Contact wells on a network of wires

A network has the vertices A, B, C, D, wires of lengths AB = 1, AC = 1 and BD = 2, and one infinite lead at A and one infinite lead at B. A continuous ψ on it has the energy ∫ψ′² − Σgᵢψ(i)², with g = (1/2, 3, 3/2, 2) at the vertices. Enclose the lowest energy E₀.

Bounds are rounded outwards (lower ones down, upper ones up). Gaps and percentages come from the rounded numbers as printed.

At fixed values v on the wells, the least ∫(ψ′² + κ²ψ²) is κv·Mv. A stretch of length L adds coth κL to M's diagonal at both ends and −1/sinh κL between them, and a half-line adds 1. So E₀ ≥ −κ² exactly when κM − diag g ≥ 0, and as no off-diagonal entry is positive it is enough that κ(Mv)ᵢ ≥ gᵢvᵢ for one positive v. Rational e^κ makes M rational.

κ = ln 8 gives (coth, 1/sinh) = (65/63, 16/63) for L = 1 and (4097/4095, 128/4095) for L = 2. With v = (1, 1, 1, 1),
  (23/9) ln 8 ≥ 1/2, as (Mv)₁ = 193/63 − 16/63 − 16/63 = 23/9
  (1607/585) ln 8 ≥ 3, as (Mv)₂ = −16/63 + 4139/1365 − 128/4095 = 1607/585
  (7/9) ln 8 ≥ 3/2, as (Mv)₃ = −16/63 + 65/63 = 7/9
  (63/65) ln 8 ≥ 2, as (Mv)₄ = −128/4095 + 4097/4095 = 63/65
so E₀ ≥ −ln²8 > −4.33.

κ = ln 7 gives (coth, 1/sinh) = (25/24, 7/24) for L = 1 and (1201/1200, 49/1200) for L = 2. Then v = (0, 0, 0, 1) has Mv = (0, −49/1200, 0, 1201/1200), and κv·Mv = (1201/1200) ln 7 < 2 = Σgv². So E₀ ≤ −ln²7 < −3.78.

So −4.33 ≤ E₀ ≤ −3.78, a gap of 14% of |E₀|. Numerically (uncertified) E₀ ≈ −4.002. On the same scale the lower bound misses it by 8.2%, and the upper by 5.5%.